An entropy bound for a polygonal well

(a) A particle in the plane has H = −∇² + N² (ħ²/2m = 1), where N = max[|−x − y|, |−3y|, |x − y|]. Enclose its lowest energy E₀.
(b) As in (a), with N = max[|y − 3x|, |−3y|].
(c) As in (a), with N = max[|y − 6x|, |−3y|].

Bounds are rounded outwards (lower ones down, upper ones up). Percentage gaps come from the rounded numbers as printed.

(a) Cut the polygon N ≤ 1 into triangles from the origin, which come in opposite pairs. Half of the polygon's sides are
  −x − y = 1 from (−1, 0) to (−2/3, −1/3): area 1/6, |∇N|² = 2
  −3y = 1 from (−2/3, −1/3) to (2/3, −1/3): area 2/9, |∇N|² = 9
  x − y = 1 from (2/3, −1/3) to (1, 0): area 1/6, |∇N|² = 2
So its area is A = 2(1/6 + 2/9 + 1/6) = 10/9, and |∇N|² has the mean μ = 2(1/3 + 2 + 1/3)/(10/9) = 24/5.

The logarithmic Sobolev inequality and Gibbs's principle give βE₀ ≥ 2 + ln(πβ/Z) for every β > 0, where Z = ∫exp(−βN²) = A/β. The best β makes the right side 2. The logarithmic Sobolev bound is E₀ ≥ 2√(π/A) = 2√(9π/10) = 3√10·√π/5 > 3.36.

A maximum exceeds an average, so N² ≥ (7/8)(−3y)² + (1/8)(x − y)² = x²/8 − xy/4 + 8y². With that oscillator's matrix M, E₀ ≥ √(tr M + 2√det M) = √(65/8 + 2√(63/64)) = √(65/8 + 3√7/4) > 3.17, which is worse.

The state exp(−aN²/2) has the energy μa + 1/a. The best width of the trial state gives E₀ ≤ 2√μ = 2√(24/5) = 4√30/5 < 4.39.

So 3.36 ≤ E₀ ≤ 4.39, a gap of 23% of the upper bound. A grid gives about 3.85 (uncertified).

(b) Half of the polygon's sides are
  y − 3x = 1 from (−2/9, 1/3) to (−4/9, −1/3): area 1/9, |∇N|² = 10
  −3y = 1 from (−4/9, −1/3) to (2/9, −1/3): area 1/9, |∇N|² = 9
So its area is A = 2(1/9 + 1/9) = 4/9, and |∇N|² has the mean μ = 2(10/9 + 1)/(4/9) = 19/2.

The logarithmic Sobolev bound is E₀ ≥ 2√(π/A) = 2√(9π/4) = 3√π > 5.31.

A maximum exceeds an average, so N² ≥ (1/2)(y − 3x)² + (1/2)(−3y)² = 9x²/2 − 3xy + 5y². With that oscillator's matrix M, E₀ ≥ √(tr M + 2√det M) = √(19/2 + 2√(81/4)) = √74/2 > 4.30, which is worse.

The best width of the trial state gives E₀ ≤ 2√μ = 2√(19/2) = √38 < 6.17.

So 5.31 ≤ E₀ ≤ 6.17, a gap of 14% of the upper bound. A grid gives about 5.46 (uncertified).

(c) Half of the polygon's sides are
  y − 6x = 1 from (−1/9, 1/3) to (−2/9, −1/3): area 1/18, |∇N|² = 37
  −3y = 1 from (−2/9, −1/3) to (1/9, −1/3): area 1/18, |∇N|² = 9
So its area is A = 2(1/18 + 1/18) = 2/9, and |∇N|² has the mean μ = 2(37/18 + 1/2)/(2/9) = 23.

The logarithmic Sobolev bound is E₀ ≥ 2√(π/A) = 2√(9π/2) = 3√2·√π > 7.51.

A maximum exceeds an average, so N² ≥ (3/4)(y − 6x)² + (1/4)(−3y)² = 27x² − 9xy + 3y². With that oscillator's matrix M, E₀ ≥ √(tr M + 2√det M) = √(30 + 2√(243/4)) = √(30 + 9√3) > 6.75, which is worse.

The best width of the trial state gives E₀ ≤ 2√μ = 2√23 < 9.60.

So 7.51 ≤ E₀ ≤ 9.60, a gap of 22% of the upper bound. A grid gives about 8.24 (uncertified).